Which orbitals need the T2′ condition

Example 1: cis-dichloroethylene with its Cl1–C2–C3–Cl4 dihedral at 80°, in the valence orbitals of 6-31G

cis-dichloroethylene (C₂H₂Cl₂, SMILES Cl/C=C\Cl, with its heavy atoms numbered from the left), turned about its C2–C3 bond so that the dihedral Cl1–C2–C3–Cl4 is 80° (from 0°). Its nuclei are fixed at these points, in Å:
Cl1 −1.721 −0.689 −0.348
C2 −0.656 0.09 0.744
C3 0.656 −0.09 0.744
Cl4 1.721 0.689 −0.348
H5 −1.138 0.751 1.447
H6 1.138 −0.751 1.447
We keep 24 electrons in 18 localized RHF/6-31G valence orbitals, freeze 24 core electrons and leave out everything beyond the span of the intrinsic atomic orbitals (built on a minimal ANO-RCC basis). Filled in Hartree–Fock: 1 = s(Cl1), 2 = p(Cl1), 3 = p′(Cl1), 4 = σ(Cl1–C2), 5 = σ(C2–C3), 6 = π(C2–C3), 7 = σ(C2–H5), 8 = σ(C3–Cl4), 9 = σ(C3–H6), 10 = s(Cl4), 11 = p(Cl4), 12 = p′(Cl4). Empty: 13 = σ*(Cl1–C2), 14 = σ*(C2–C3), 15 = π*(C2–C3), 16 = σ*(C2–H5), 17 = σ*(C3–Cl4), 18 = σ*(C3–H6).

H is the Hamiltonian in these orbitals, defined by its integrals rounded to doubles, and E₀ is its lowest singlet energy, in this finite basis and not the continuum. Energies are in millihartree, measured from the Hartree–Fock energy, rounded to −995.61363 hartree. Hartree–Fock means the solution that our iterations reach, which need not be the lowest. Bounds are proved, rounding errors included, and other numbers are only computed. The bounds are rounded outwards, and the windows between them come from the printed numbers, as do percentages. A solve can stop short of its optimum, usually by under 0.1 millihartree, so two solves of the same program can differ slightly.

A lower bound L comes from a semidefinite program that writes H − L as a sum of squares, plus terms that vanish at this electron number and spin. The P, Q and G conditions supply the squares O†O in which O is a sum of terms a_p a_q (P), of terms a†_p a†_q (Q), or of terms a†_p a_q and a constant (G). The T2′ condition supplies (C + u)†(C + u) + (C + v)(C + v)†, whose three-body parts cancel. Here C is a sum of cubic terms a†_p a_q a_r, and u and v are sums of single annihilators. We use the doublet part of T2′, in which C has spin ½ and is a sum of terms E_pq a_r, where E_pq = a†_p↑ a_q↑ + a†_p↓ a_q↓. The dual program minimizes the energy over one- and two-electron density matrices that give the vanishing terms a zero mean and no allowed square a negative one. No real state need have these relaxed density matrices. A square's mean is a quadratic form in its coefficients, so each condition says that this form's matrix has no negative eigenvalue. To write it, we normal-order the terms with respect to Hartree–Fock, and count distinct products of spin-orbital operators as orthonormal.

An upper bound comes from a trial state, for which we try two or more choices of orbitals and starting point, suggested by a rough solve with T2′, and keep the most promising. Apart from the bound, we compute the state's second-order perturbation correction, from a random sample of its terms if there are too many to sum.

A selected-CI trial state of about 1 million determinants in natural orbitals gives E₀ ≤ −187.6, and second-order perturbation theory would lower its energy by 0.10. P, Q and G give E₀ ≥ −240.6, so the window between the bounds is 53.0 wide.

The whole T2′ matrix has rows for 18³ = 5832 index triples pqr. It gives E₀ ≥ −189.5, a window of 1.9. To see which orbitals it needs, we now allow only the triples with all three indices in a set A, and let u and v range over all orbitals. Each round tries adding each group of orbitals to A, and also loosening the rule so that a triple needs one index fewer in A, and keeps the change that gains most per new triple. Where two tries are the same up to symmetry, we may solve just one. We stop once we have 94% of the whole matrix's gain or 70% of its triples, or when only one group is left. A group's change in occupation is the sum of |occupation − Hartree–Fock occupation| over its orbitals.
group | orbitals | change in occupation in the trial state | in the relaxed density matrices of P, Q and G
filled(Cl1) | 1–3 | 0.027 | 0.041
σ(Cl1–C2) | 4, 13 | 0.113 | 0.155
σ(C2–C3) | 5, 14 | 0.040 | 0.057
π(C2–C3) | 6, 15 | 0.629 | 0.724
σ(C2–H5) | 7, 16 | 0.068 | 0.094
σ(C3–Cl4) | 8, 17 | 0.113 | 0.155
σ(C3–H6) | 9, 18 | 0.068 | 0.094
filled(Cl4) | 10–12 | 0.027 | 0.041

Before trying a change, we find the lowest and the fifth-lowest eigenvalue of the enlarged T2′ matrix at the present relaxed density matrices, in thousandths. A negative eigenvalue is a violation, and any above −0.05 is shown as 0. We also find the excess pair energy: how much lower the relaxed density matrices put the mean of H's double excitations ij → ab, from occupied to empty orbitals, than the trial state does. It counts the excitations whose four indices would contain an allowed triple for the first time. We leave it out where it is negligible for every change, and altogether if the relaxed one-electron density matrix, with either none or all of the triples, is far from the trial state's.

We start with σ(Cl1–C2) and π(C2–C3), where the trial state changes the occupations most. That allows 4³ = 64 triples and gives E₀ ≥ −240.6, a window of 53.0.

Round 1, with A = {4, 6, 13, 15}.
change | new triples | lowest eigenvalue | fifth | excess pair energy
filled(Cl1) | 279 | −2.1 | −0.9 | 1.5
σ(C2–C3) | 152 | −4.1 | −3.0 | 12.5
σ(C2–H5) | 152 | −6.8 | −4.6 | 9.0
σ(C3–Cl4) | 152 | −6.3 | −2.5 | 5.4
σ(C3–H6) | 152 | −5.6 | −3.3 | 6.6
filled(Cl4) | 279 | −0.4 | 0 | 0.5
looser rule | 672 | −9.3 | −6.6 | 13.0
Gains (here and below, from the unrounded bounds), largest first: looser rule 4.2, σ(C2–H5) 2.5, σ(C2–C3) 1.3, σ(C3–H6) 1.1, σ(C3–Cl4) 0.50, filled(Cl1) 0.40, filled(Cl4) 0.05.
We add σ(C2–H5), which allows 6³ = 216 triples and gives E₀ ≥ −238.1, a window of 50.5.

Round 2, with A = {4, 6, 7, 13, 15, 16}.
change | new triples | lowest eigenvalue | fifth | excess pair energy
filled(Cl1) | 513 | −3.9 | −2.1 | 1.6
σ(C2–C3) | 296 | −13.3 | −8.6 | 12.3
σ(C3–Cl4) | 296 | −8.8 | −5.3 | 5.7
σ(C3–H6) | 296 | −8.3 | −4.9 | 6.9
filled(Cl4) | 513 | −1.3 | −0.6 | 0.6
looser rule | 1296 | −15.9 | −11.2 | 12.5
Gains, largest first: looser rule 13.8, σ(C2–C3) 9.4, σ(C3–H6) 2.4, filled(Cl1) 2.0, σ(C3–Cl4) 2.0, filled(Cl4) 0.47.
We add σ(C2–C3), which allows 8³ = 512 triples and gives E₀ ≥ −228.7, a window of 41.1.

Round 3, with A = {4–7, 13–16}.
change | new triples | lowest eigenvalue | fifth | excess pair energy
filled(Cl1) | 819 | −4.6 | −2.1 | 1.4
σ(C3–Cl4) | 488 | −13.2 | −7.2 | 8.6
σ(C3–H6) | 488 | −13.8 | −7.7 | 9.6
filled(Cl4) | 819 | −3.2 | −1.6 | 0.7
looser rule | 1920 | −16.5 | −11.8 | 7.8
Gains, largest first: looser rule 16.5, σ(C3–H6) 8.3, σ(C3–Cl4) 7.1, filled(Cl1) 4.1, filled(Cl4) 1.9.
We add σ(C3–H6), which allows 10³ = 1000 triples and gives E₀ ≥ −220.4, a window of 32.8.

Round 4, with A = {4–7, 9, 13–16, 18}.
change | new triples | lowest eigenvalue | fifth | excess pair energy
filled(Cl1) | 1197 | −5.3 | −2.4 | 1.4
σ(C3–Cl4) | 728 | −16.9 | −9.5 | 6.7
filled(Cl4) | 1197 | −3.9 | −2.6 | 0.9
looser rule | 2400 | −16.9 | −10.6 | 5.2
Gains, largest first: looser rule 20.3, σ(C3–Cl4) 16.6, filled(Cl1) 5.5, filled(Cl4) 3.9.
We add σ(C3–Cl4), which allows 12³ = 1728 triples and gives E₀ ≥ −203.8, a window of 16.2.

Round 5, with A = {4–9, 13–18}.
change | new triples | lowest eigenvalue | fifth | excess pair energy
filled(Cl1) | 1647 | −5.4 | −2.6 | 1.2
filled(Cl4) | 1647 | −5.4 | −2.6 | 1.2
looser rule | 2592 | −9.3 | −4.6 | 2.3
Gains, largest first: looser rule 12.6, filled(Cl1) 6.9, filled(Cl4) 6.9.
We loosen the rule to at least two indices in A, which allows 12³ + 3·12²·6 = 4320 triples and gives E₀ ≥ −191.3, a window of 3.7.

So 74% of the triples gain 49.3 of the possible 51.1, or 96%.

Example 2: formyl chloride with its O–C bond stretched to 2.50 Å, in 3-21G

The definitions and methods carry over from above, with every symbol now referring to this example.

Formyl chloride (CHClO, SMILES O=CCl), with its O–C bond stretched from 1.18 to 2.50 Å. Its nuclei are fixed at these points, in Å:
O −0.968 −2.32 0
C 0.635 −0.401 0
Cl 0.13 1.261 0
H 1.729 −0.471 0
We keep 18 electrons in 26 localized RHF/3-21G orbitals, and freeze 14 core electrons. Filled in Hartree–Fock: 1 = s(O), 2 = p(O), 3 = pz(O), 4 = sp(C), 5 = σ(C–Cl), 6 = σ(C–H), 7 = s(Cl), 8 = pz(Cl), 9 = p(Cl). Empty: 10 = p′(O), 11 = pz(C), 12 = σ*(C–Cl), 13 = σ*(C–H). Outer (empty, and beyond the valence shells): 14–17 = s, px, py, pz on O; 18–21 = s, px, py, pz on C; 22–25 = s, px, py, pz on Cl; 26 = s on H.

Energies are in millihartree, measured from the Hartree–Fock energy, rounded to −569.66365 hartree.

A selected-CI trial state of about 1 million determinants in localized orbitals gives E₀ ≤ −327.3, and second-order perturbation theory would lower its energy by 2.3. P, Q and G give E₀ ≥ −412.4, so the window between the bounds is 85.1 wide.

The whole T2′ matrix has rows for 26³ = 17576 index triples pqr. It gives E₀ ≥ −336.4, a window of 9.1. To see which orbitals it needs, we now allow only the triples with all three indices in a set A, and let u and v range over all orbitals.
group | orbitals | change in occupation in the trial state | in the relaxed density matrices of P, Q and G
filled(O) | 1–3 | 1.008 | 1.055
sp(C) | 4 | 0.707 | 0.635
σ(C–Cl) | 5, 12 | 0.111 | 0.139
σ(C–H) | 6, 13 | 0.098 | 0.130
filled(Cl) | 7–9 | 0.104 | 0.158
p′(O) | 10 | 0.841 | 0.910
pz(C) | 11 | 0.979 | 0.888
outer s(O) | 14 | 0.006 | 0.008
outer p(O) | 15–17 | 0.020 | 0.028
outer s(C) | 18 | 0.003 | 0.005
outer p(C) | 19–21 | 0.017 | 0.024
outer s(Cl) | 22 | 0.007 | 0.014
outer p(Cl) | 23–25 | 0.024 | 0.036
outer(H) | 26 | 0.002 | 0.004

We start with filled(O) and pz(C), where the trial state changes the occupations most. That allows 4³ = 64 triples and gives E₀ ≥ −412.4, a window of 85.1.

Round 1, with A = {1–3, 11}.
change | new triples | lowest eigenvalue | fifth
sp(C) | 61 | −14.1 | −0.3
σ(C–Cl) | 152 | −2.5 | 0
σ(C–H) | 152 | −0.6 | 0
filled(Cl) | 279 | −0.2 | 0
p′(O) | 61 | 0 | 0
outer s(O) | 61 | −0.5 | 0
outer p(O) | 279 | −1.1 | −0.3
outer s(C) | 61 | 0 | 0
outer p(C) | 279 | 0 | 0
outer s(Cl) | 61 | 0 | 0
outer p(Cl) | 279 | 0 | 0
outer(H) | 61 | 0 | 0
looser rule | 1056 | −38.5 | −14.8
Gains (here and below, from the unrounded bounds), largest first: looser rule 2.4, outer p(O) 0.23, sp(C) 0.08, σ(C–Cl) 0.01, σ(C–H) 0.01, filled(Cl) 0.01, p′(O) 0.01, outer s(O) 0.01, outer s(C) 0.01, outer p(C) 0.01, outer s(Cl) 0.01, outer p(Cl) 0.01, outer(H) 0.01.
We loosen the rule to at least two indices in A, which allows 4³ + 3·4²·22 = 1120 triples and gives E₀ ≥ −410.0, a window of 82.7.

Round 2, with A = {1–3, 11}.
change | new triples | lowest eigenvalue | fifth
sp(C) | 580 | −16.2 | −5.5
σ(C–Cl) | 1256 | −14.8 | −7.3
σ(C–H) | 1256 | −16.0 | −7.1
filled(Cl) | 2016 | −11.6 | −5.7
p′(O) | 580 | −19.3 | −6.4
outer s(O) | 580 | −2.4 | −1.1
outer p(O) | 2016 | −4.7 | −2.4
outer s(C) | 580 | −0.9 | −0.3
outer p(C) | 2016 | −3.4 | −1.4
outer s(Cl) | 580 | −1.4 | −0.4
outer p(Cl) | 2016 | −3.5 | −1.6
outer(H) | 580 | −0.5 | −0.1
looser rule | 5808 | −31.9 | −14.4
Gains, largest first: looser rule 23.1, p′(O) 13.0, outer p(O) 8.5, σ(C–H) 4.6, filled(Cl) 4.2, σ(C–Cl) 3.7, sp(C) 3.3, outer s(O) 1.9, outer p(C) 1.3, outer p(Cl) 0.63, outer s(C) 0.26, outer s(Cl) 0.10, outer(H) 0.07.
We add p′(O), which allows 5³ + 3·5²·21 = 1700 triples and gives E₀ ≥ −397.1, a window of 69.8.

Round 3, with A = {1–3, 10, 11}.
change | new triples | lowest eigenvalue | fifth
sp(C) | 676 | −24.4 | −8.6
σ(C–Cl) | 1436 | −20.0 | −9.4
σ(C–H) | 1436 | −19.9 | −9.4
filled(Cl) | 2268 | −15.3 | −7.6
outer s(O) | 676 | −3.0 | −1.4
outer p(O) | 2268 | −4.3 | −2.0
outer s(C) | 676 | −1.4 | −0.4
outer p(C) | 2268 | −4.2 | −1.8
outer s(Cl) | 676 | −2.0 | −0.7
outer p(Cl) | 2268 | −4.7 | −2.2
outer(H) | 676 | −0.8 | −0.2
looser rule | 6615 | −36.8 | −14.1
Gains, largest first: looser rule 18.4, σ(C–H) 6.3, σ(C–Cl) 6.0, outer p(O) 5.8, filled(Cl) 5.7, sp(C) 5.4, outer s(O) 2.9, outer p(C) 2.5, outer p(Cl) 1.2, outer s(C) 0.43, outer s(Cl) 0.25, outer(H) 0.16.
We add sp(C), which allows 6³ + 3·6²·20 = 2376 triples and gives E₀ ≥ −391.7, a window of 64.4.

Round 4, with A = {1–4, 10, 11}.
change | new triples | lowest eigenvalue | fifth
σ(C–Cl) | 1592 | −21.9 | −12.4
σ(C–H) | 1592 | −18.8 | −11.3
filled(Cl) | 2484 | −14.7 | −8.2
outer s(O) | 760 | −2.8 | −1.4
outer p(O) | 2484 | −3.8 | −2.1
outer s(C) | 760 | −1.7 | −0.7
outer p(C) | 2484 | −4.7 | −2.6
outer s(Cl) | 760 | −2.2 | −1.4
outer p(Cl) | 2484 | −4.3 | −3.1
outer(H) | 760 | −1.0 | −0.5
looser rule | 7200 | −26.5 | −15.7
Gains, largest first: looser rule 23.1, σ(C–H) 10.5, σ(C–Cl) 10.3, filled(Cl) 8.7, outer p(O) 5.1, outer p(C) 3.3, outer s(O) 2.9, outer p(Cl) 2.0, outer s(C) 0.77, outer s(Cl) 0.53, outer(H) 0.29.
We add σ(C–H), which allows 8³ + 3·8²·18 = 3968 triples and gives E₀ ≥ −381.2, a window of 53.9.

Round 5, with A = {1–4, 6, 10, 11, 13}.
change | new triples | lowest eigenvalue | fifth
σ(C–Cl) | 1832 | −17.2 | −9.6
filled(Cl) | 2808 | −14.0 | −7.3
outer s(O) | 892 | −2.8 | −1.4
outer p(O) | 2808 | −3.1 | −1.9
outer s(C) | 892 | −1.3 | −0.9
outer p(C) | 2808 | −3.3 | −2.4
outer s(Cl) | 892 | −2.5 | −1.5
outer p(Cl) | 2808 | −4.4 | −3.2
outer(H) | 892 | −1.4 | −0.8
looser rule | 7776 | −16.9 | −11.8
Gains, largest first: looser rule 24.6, σ(C–Cl) 13.6, filled(Cl) 12.2, outer p(C) 5.2, outer p(O) 5.0, outer p(Cl) 3.3, outer s(O) 2.9, outer s(C) 1.5, outer s(Cl) 1.2, outer(H) 1.0.
We add σ(C–Cl), which allows 10³ + 3·10²·16 = 5800 triples and gives E₀ ≥ −367.6, a window of 40.3.

Round 6, with A = {1–6, 10–13}.
change | new triples | lowest eigenvalue | fifth
filled(Cl) | 2988 | −9.7 | −6.4
outer s(O) | 976 | −2.7 | −1.4
outer p(O) | 2988 | −3.0 | −1.6
outer s(C) | 976 | −1.3 | −0.7
outer p(C) | 2988 | −3.9 | −2.2
outer s(Cl) | 976 | −3.2 | −2.0
outer p(Cl) | 2988 | −6.9 | −3.9
outer(H) | 976 | −1.1 | −0.5
looser rule | 7680 | −9.4 | −7.2
Gains, largest first: looser rule 22.2, filled(Cl) 19.1, outer p(Cl) 8.7, outer p(C) 6.2, outer p(O) 4.7, outer s(O) 3.0, outer s(Cl) 2.9, outer s(C) 2.0, outer(H) 1.1.
We add filled(Cl), which allows 13³ + 3·13²·13 = 8788 triples and gives E₀ ≥ −348.4, a window of 21.1.

Round 7, with A = {1–13}.
change | new triples | lowest eigenvalue | fifth
outer s(O) | 1012 | −2.7 | −1.3
outer p(O) | 2988 | −2.9 | −1.4
outer s(C) | 1012 | −1.0 | −0.4
outer p(C) | 2988 | −1.6 | −0.8
outer s(Cl) | 1012 | −2.3 | −1.1
outer p(Cl) | 2988 | −2.9 | −1.2
outer(H) | 1012 | −1.0 | −0.3
looser rule | 6591 | −3.4 | −2.7
Gains, largest first: looser rule 11.7, outer p(Cl) 4.3, outer p(O) 4.2, outer p(C) 3.4, outer s(O) 2.9, outer s(Cl) 2.7, outer s(C) 1.4, outer(H) 0.95.
We add outer s(O), which allows 14³ + 3·14²·12 = 9800 triples and gives E₀ ≥ −345.6, a window of 18.3.

Round 8, with A = {1–14}.
change | new triples | lowest eigenvalue | fifth
outer p(O) | 2916 | −1.6 | −0.7
outer s(C) | 1000 | −1.0 | −0.3
outer p(C) | 2916 | −1.5 | −0.7
outer s(Cl) | 1000 | −2.3 | −0.9
outer p(Cl) | 2916 | −2.9 | −1.2
outer(H) | 1000 | −1.0 | −0.3
looser rule | 6048 | −3.2 | −2.1
Gains, largest first: looser rule 9.0, outer p(Cl) 4.2, outer p(C) 3.2, outer s(Cl) 2.7, outer p(O) 2.4, outer s(C) 1.4, outer(H) 0.90.
We add outer s(Cl), which allows 15³ + 3·15²·11 = 10800 triples and gives E₀ ≥ −342.9, a window of 15.6.

Round 9, with A = {1–14, 22}.
change | new triples | lowest eigenvalue | fifth
outer p(O) | 2808 | −1.5 | −0.6
outer s(C) | 976 | −0.9 | −0.3
outer p(C) | 2808 | −1.4 | −0.6
outer p(Cl) | 2808 | −1.4 | −0.9
outer(H) | 976 | −1.0 | −0.2
looser rule | 5445 | −2.4 | −1.7
Gains, largest first: looser rule 6.3, outer p(C) 2.9, outer p(Cl) 2.7, outer p(O) 2.3, outer s(C) 1.3, outer(H) 0.82.
We add outer s(C), which allows 16³ + 3·16²·10 = 11776 triples and gives E₀ ≥ −341.6, a window of 14.3.

Round 10, with A = {1–14, 18, 22}.
change | new triples | lowest eigenvalue | fifth
outer p(O) | 2664 | −1.4 | −0.6
outer p(C) | 2664 | −0.8 | −0.5
outer p(Cl) | 2664 | −1.3 | −0.8
outer(H) | 940 | −0.9 | −0.2
looser rule | 4800 | −2.1 | −1.4
Gains, largest first: looser rule 5.1, outer p(Cl) 2.5, outer p(O) 2.1, outer p(C) 2.1, outer(H) 0.74.
We loosen the rule to at least one index in A, which allows 26³ − 10³ = 16576 triples and gives E₀ ≥ −336.5, a window of 9.2.

So 94% of the triples gain 75.9 of the possible 76.0, or 100%.

Example 3: dimethylphosphine with its P–C3 bond stretched to 4.00 Å, in the valence orbitals of 6-31G

The definitions and methods carry over from above, with every symbol now referring to this example.

Dimethylphosphine (C₂H₇P, SMILES CPC, with its heavy atoms numbered from the left), with its P–C3 bond stretched from 1.85 to 4.00 Å. Its nuclei are fixed at these points, in Å:
C1 0.012 0.377 −1.801
P 0.135 −0.982 −0.549
C3 −0.095 1.251 2.762
H4 −0.801 1.063 −1.568
H5 −0.15 −0.06 −2.784
H6 0.953 0.925 −1.82
H7 −1.228 −1.309 −0.579
H8 −0.246 0.598 3.619
H9 −0.909 1.971 2.703
H10 0.848 1.781 2.895
We keep 20 electrons in 19 localized RHF/6-31G valence orbitals, freeze 14 core electrons and leave out everything beyond the span of the intrinsic atomic orbitals (built on a minimal ANO-RCC basis). Filled in Hartree–Fock: 1 = σ(C1–P), 2 = σ(C1–H4), 3 = σ(C1–H5), 4 = σ(C1–H6), 5 = sp(P), 6 = σ(P–C3), 7 = σ(P–H7), 8 = σ(C3–H8), 9 = σ(C3–H9), 10 = σ(C3–H10). Empty: 11 = σ*(C1–P), 12 = σ*(C1–H4), 13 = σ*(C1–H5), 14 = σ*(C1–H6), 15 = σ*(P–C3), 16 = σ*(P–H7), 17 = σ*(C3–H8), 18 = σ*(C3–H9), 19 = σ*(C3–H10).

Energies are in millihartree, measured from the Hartree–Fock energy, rounded to −420.24372 hartree.

A selected-CI trial state of about 2 million determinants in localized orbitals gives E₀ ≤ −274.8, and second-order perturbation theory would lower its energy by 0.06. P, Q and G give E₀ ≥ −331.3, so the window between the bounds is 56.5 wide.

The whole T2′ matrix has rows for 19³ = 6859 index triples pqr. It gives E₀ ≥ −276.0, a window of 1.2. To see which orbitals it needs, we now allow only the triples with all three indices in a set A, and let u and v range over all orbitals. Each round tries adding each group of orbitals to A, and keeps the change that gains most.
group | orbitals | change in occupation in the trial state | in the relaxed density matrices of P, Q and G
σ(C1–P) | 1, 11 | 0.063 | 0.086
σ(C1–H4) | 2, 12 | 0.048 | 0.065
σ(C1–H5) | 3, 13 | 0.051 | 0.068
σ(C1–H6) | 4, 14 | 0.046 | 0.061
sp(P) | 5 | 0.016 | 0.034
σ(P–C3) | 6, 15 | 1.278 | 1.260
σ(P–H7) | 7, 16 | 0.059 | 0.072
σ(C3–H8) | 8, 17 | 0.048 | 0.064
σ(C3–H9) | 9, 18 | 0.049 | 0.064
σ(C3–H10) | 10, 19 | 0.049 | 0.064

We also find the excess pair energy: how much lower the relaxed density matrices put the mean of H's double excitations ij → ab, from occupied to empty orbitals, than the trial state does. It counts the excitations whose four indices would contain an allowed triple for the first time. We leave it out where it is negligible for every change, and altogether if the relaxed one-electron density matrix, with either none or all of the triples, is far from the trial state's.

We start with σ(C1–P) and σ(P–C3), where the trial state changes the occupations most. That allows 4³ = 64 triples and gives E₀ ≥ −330.9, a window of 56.1.

Round 1, with A = {1, 6, 11, 15}.
change | new triples | lowest eigenvalue | fifth | excess pair energy
σ(C1–H4) | 152 | −8.4 | −4.3 | 5.3
σ(C1–H5) | 152 | −8.8 | −4.7 | 5.2
σ(C1–H6) | 152 | −6.2 | −2.9 | 5.2
sp(P) | 61 | −3.5 | −2.5 | 3.8
σ(P–H7) | 152 | −8.1 | −5.0 | 4.6
σ(C3–H8) | 152 | −5.8 | −3.3 | 4.5
σ(C3–H9) | 152 | −5.5 | −3.0 | 4.5
σ(C3–H10) | 152 | −5.6 | −2.8 | 4.5
Gains (here and below, from the unrounded bounds), largest first: σ(P–H7) 2.0, σ(C1–H5) 1.8, σ(C1–H4) 1.4, σ(C1–H6) 0.98, σ(C3–H8) 0.68, σ(C3–H9) 0.66, σ(C3–H10) 0.66, sp(P) 0.55.
We add σ(P–H7), which allows 6³ = 216 triples and gives E₀ ≥ −329.0, a window of 54.2.

Round 2, with A = {1, 6, 7, 11, 15, 16}.
change | new triples | lowest eigenvalue | fifth | excess pair energy
σ(C1–H4) | 296 | −10.2 | −5.2 | 5.7
σ(C1–H5) | 296 | −10.6 | −5.9 | 5.6
σ(C1–H6) | 296 | −12.5 | −6.1 | 5.5
sp(P) | 127 | −8.1 | −5.0 | 3.9
σ(C3–H8) | 296 | −7.1 | −4.3 | 4.5
σ(C3–H9) | 296 | −6.5 | −3.7 | 4.5
σ(C3–H10) | 296 | −7.3 | −4.2 | 4.4
Gains, largest first: sp(P) 3.7, σ(C1–H5) 2.8, σ(C1–H6) 2.8, σ(C1–H4) 2.6, σ(C3–H8) 0.73, σ(C3–H9) 0.73, σ(C3–H10) 0.73.
We add sp(P), which allows 7³ = 343 triples and gives E₀ ≥ −325.3, a window of 50.5.

Round 3, with A = {1, 5–7, 11, 15, 16}.
change | new triples | lowest eigenvalue | fifth | excess pair energy
σ(C1–H4) | 386 | −12.4 | −6.6 | 5.4
σ(C1–H5) | 386 | −12.2 | −7.2 | 5.5
σ(C1–H6) | 386 | −14.6 | −7.7 | 5.3
σ(C3–H8) | 386 | −7.7 | −4.7 | 4.4
σ(C3–H9) | 386 | −7.6 | −4.4 | 4.4
σ(C3–H10) | 386 | −8.0 | −4.9 | 4.4
Gains, largest first: σ(C1–H6) 3.7, σ(C1–H5) 3.6, σ(C1–H4) 3.5, σ(C3–H8) 0.80, σ(C3–H9) 0.80, σ(C3–H10) 0.80.
We add σ(C1–H6), which allows 9³ = 729 triples and gives E₀ ≥ −321.5, a window of 46.7.

Round 4, with A = {1, 4–7, 11, 14–16}.
change | new triples | lowest eigenvalue | fifth | excess pair energy
σ(C1–H4) | 602 | −15.8 | −9.0 | 10.4
σ(C1–H5) | 602 | −15.0 | −8.9 | 10.5
σ(C3–H8) | 602 | −8.6 | −5.4 | 4.4
σ(C3–H9) | 602 | −8.7 | −5.0 | 4.4
σ(C3–H10) | 602 | −9.6 | −6.3 | 4.4
Gains, largest first: σ(C1–H4) 8.1, σ(C1–H5) 8.1, σ(C3–H10) 0.87, σ(C3–H8) 0.86, σ(C3–H9) 0.86.
We add σ(C1–H4), which allows 11³ = 1331 triples and gives E₀ ≥ −313.5, a window of 38.7.

Round 5, with A = {1, 2, 4–7, 11, 12, 14–16}.
change | new triples | lowest eigenvalue | fifth | excess pair energy
σ(C1–H5) | 866 | −16.4 | −10.5 | 4.3
σ(C3–H8) | 866 | −11.7 | −6.6 | 4.4
σ(C3–H9) | 866 | −11.7 | −6.3 | 4.4
σ(C3–H10) | 866 | −12.5 | −7.8 | 4.4
Gains, largest first: σ(C1–H5) 16.2, σ(C3–H8) 1.0, σ(C3–H9) 1.0, σ(C3–H10) 1.0.
We add σ(C1–H5), which allows 13³ = 2197 triples and gives E₀ ≥ −297.3, a window of 22.5.

Round 6, with A = {1–7, 11–16}.
change | new triples | lowest eigenvalue | fifth | excess pair energy
σ(C3–H8) | 1178 | −15.5 | −8.8 | 4.4
σ(C3–H9) | 1178 | −15.4 | −8.4 | 4.4
σ(C3–H10) | 1178 | −15.8 | −8.6 | 4.4
Gains, largest first: σ(C3–H9) 1.2, σ(C3–H8) 1.1, σ(C3–H10) 1.1.
We add σ(C3–H9), which allows 15³ = 3375 triples and gives E₀ ≥ −296.2, a window of 21.4.

Round 7, with A = {1–7, 9, 11–16, 18}.
change | new triples | lowest eigenvalue | fifth | excess pair energy
σ(C3–H8) | 1538 | −17.9 | −9.5 | 8.8
σ(C3–H10) | 1538 | −18.3 | −9.6 | 8.8
Gains, largest first: σ(C3–H8) 5.5, σ(C3–H10) 5.5.
We add σ(C3–H8), which allows 17³ = 4913 triples and gives E₀ ≥ −290.7, a window of 15.9.

So 72% of the triples gain 40.6 of the possible 55.3, or 73%.